Cutting a 12-site piece of the triangular lattice into fragments: lower bounds in the Hubbard model

The sites, with one orbital each, lie on a triangular grid:

 1   2       3
   4   5   6
     7   8   9  10
      11      12

The 19 nearest-neighbour bonds are 1–2, 4–5–6, 7–8–9–10, 1–4, 2–4, 2–5, 3–6, 4–7, 5–7, 5–8, 6–8, 6–9, 7–11, 8–11, 9–12 and 10–12. The Hamiltonian is H = −t Σ hᵢⱼ + U Σ nᵢ↑nᵢ↓, where hᵢⱼ = Σσ (c†ᵢσ cⱼσ + h.c.) hops along a bond. Here t = 1 and U = 8, so energies are in units of t.

We bound E₀, the lowest energy of this finite lattice model with 10 electrons, using interacting pieces of at most six sites.

Bounds are rounded outwards (lower ones down, upper ones up, after a tiny safety margin that can shift even round values), unless marked “about”. Gaps and percentages come from the printed numbers.

From above, the best determinant found, with Sᶻ = 1, gives −7.379 and a Lanczos vector of spin 1 over 627,264 determinants gives E₀ ≤ −9.669, with a hopping energy of −12.8. For a lower bound, put xᵢ = nᵢ − 1 and qᵢ = xᵢ²/2. Since Σxᵢ = −2, the on-site terms equal 8Σqᵢ − 8, and any multiple μ(Σxᵢ + 2) can be subtracted. If H is cut into pieces, E₀ is at least the sum of their lowest eigenvalues, each taken over all electron numbers N and spins S (Anderson's bound).

Start with the bonds. Each term is shared equally among those of the 19 pieces that contain it. Here μ = −4.2, which leaves a constant of 0.4. Like pieces share a row.

piece | how many | N, S | energy ≥
−h₁₂ + 4q₁ + (8/3)q₂ + 2.1x₁ + 1.4x₂ | 1 | 1, 1/2 | −1.084
−h₁₄ + 4q₁ + 2q₄ + 2.1x₁ + 1.05x₄ | 4 | 1, 1/2 | −1.076
−h₂₄ + (8/3)q₂ + 2q₄ + 1.4x₂ + 1.05x₄ | 1 | 2, 0 | −1.158
−h₂₅ + (8/3)q₂ + 1.6q₅ + 1.4x₂ + 0.84x₅ | 1 | 2, 0 | −1.226
−h₃₆ + 8q₃ + 2q₆ + 4.2x₃ + 1.05x₆ | 1 | 1, 1/2 | −1.128
−h₄₅ + 2q₄ + 1.6q₅ + 1.05x₄ + 0.84x₅ | 6 | 2, 0 | −1.298
−h₄₇ + 2(q₄ + q₇) + 1.05(x₄ + x₇) | 2 | 2, 0 | −1.237
−h₅₈ + 1.6(q₅ + q₈) + 0.84(x₅ + x₈) | 1 | 2, 0 | −1.355
−h₈,₁₁ + 1.6q₈ + 4q₁₁ + 0.84x₈ + 2.1x₁₁ | 1 | 2, 0 | −1.134
−h₁₀,₁₂ + 4(q₁₀ + q₁₂) + 2.1(x₁₀ + x₁₂) | 1 | 1, 1/2 | −1.101

So E₀ ≥ 0.4 − 1.084 − 4×1.076 − 1.158 − 1.226 − 1.128 − 6×1.298 − 2×1.237 − 1.355 − 1.134 − 1.101 = −22.352. The pieces' ground states disagree: ⟨q₁₁⟩ is 0.131 in {8, 11} but 0.256 in {7, 11} (the symmetry-averaged trial state has 0.073). Moving a little of a term to the piece where it contributes the higher energy raises the sum.

The next table tunes the shares, then adds a free-electron piece that spans the whole graph (its minimum is −Σ|one-electron levels|), and then lets overlapping pieces trade terms Sᵢ·Sⱼ, xᵢxⱼ and longer hops that cancel in the sum. Each entry has its own tuned μ. A piece that lies inside a larger one is dropped.

pieces | how many | sites in each | equal | tuned | free piece | trades | gap/hopping energy | seconds
bonds | 19 | 2 | −22.28 | −21.84 | −15.19 | −15.19 | 43% | 1.7
stars (a site and its neighbours) | 6 | 5–6 | −12.21 | −10.80 | −10.80 | −10.63 | 7.5% | 10
connected triples | 35 | 3 | −17.48 | −14.44 | −13.45 | −13.05 | 26% | 10
connected sets of four | 66 | 4 | −16.23 | −11.82 | −11.82 | −11.58 | 15% | 160

For the stars, the three steps remove 55%, 0% and 7% of the equal shares' gap. Without the free piece, the tuned bonds do worse than simply dropping U, which gives about −17.76.

Here is a whole certificate on the stars, with the shares from the column “tuned” rounded. Here μ = −2, which leaves a constant of −4. A piece's slack is its mean in the trial state less its bound.

piece | copies | N, S | energy ≥ | slack
−(h₁₂ + h₁₄) − 0.9h₂₄ − 0.85h₂₅ − 0.55h₄₅ − 0.5h₄₇ − 0.2h₅₇ + 8q₁ + 7.5q₂ + 6.1q₄ + 2.1q₅ + 0.8q₇ + 2x₁ + 1.8x₂ + 1.25x₄ + 0.3x₅ + 0.05x₇ | 1 | 4, 0 | −1.591 | 0.252
−0.1(h₂₄ + h₇₈) − 0.15(h₂₅ + h₄₇ + h₅₆ + h₅₇ + h₅₈) − 0.2h₄₅ − 0.05h₆₈ + 0.5q₂ + q₄ + 2.05q₅ + 0.2q₆ + 0.85q₇ + 0.4q₈ + 0.2x₂ + 0.35x₄ + 0.55x₅ + 0.1x₆ + 0.25x₇ + 0.15x₈ | 1 | 5, 1/2 | −0.483 | 0.119
−h₃₆ − 0.55h₅₆ − 0.15h₅₈ − 0.45h₆₈ − 0.7h₆₉ − 0.25h₈₉ + 8q₃ + 0.95q₅ + 5.85q₆ + 1.2q₈ + 1.65q₉ + 2x₃ + 0.3x₅ + 1.3x₆ + 0.05x₈ + 0.45x₉ | 1 | 4, 0 | −1.111 | 0.240
−0.25h₄₅ − 0.35(h₄₇ + h₇₈) − 0.2h₅₇ − 0.3(h₅₈ + h₈,₁₁) − 0.6h₇,₁₁ + 0.9q₄ + 1.3q₅ + 3.85q₇ + 1.15q₈ + 3.75q₁₁ + 0.4x₄ + 0.25(x₅ + x₈) + 0.8(x₇ + x₁₁) | 1 | 4, 0 | −0.837 | 0.172
−0.3h₅₆ − 0.45(h₅₇ + h₈₉) − 0.4(h₅₈ + h₇,₁₁) − 0.55(h₆₈ + h₇₈) − 0.05h₆₉ − 0.7h₈,₁₁ + 1.6q₅ + 1.75q₆ + 2.5q₇ + 5.05q₈ + 0.55q₉ + 4.25q₁₁ + 0.6x₅ + 0.55x₆ + 0.9x₇ + 1.45x₈ + 0.3x₉ + 1.2x₁₁ | 1 | 5, 1/2 | −1.636 | 0.272
0.05h₆₈ − 0.25h₆₉ − 0.3h₈₉ − (h₉,₁₀ + h₉,₁₂ + h₁₀,₁₂) + 0.2(q₆ + q₈) + 5.8q₉ + 8(q₁₀ + q₁₂) + 0.05x₆ + 0.1x₈ + 1.25x₉ + 2(x₁₀ + x₁₂) | 1 | 4, 0 | −1.180 | 0.114

So E₀ ≥ −4 − 1.591 − 0.483 − 1.111 − 0.837 − 1.636 − 1.180 = −10.838. The slacks add up to 1.169, which is this certificate's gap, and 23% of that lies in the piece on {5, 6, 7, 8, 9, 11}. The best entry in the table of all the cuts gives −10.63 ≤ E₀ ≤ −9.669.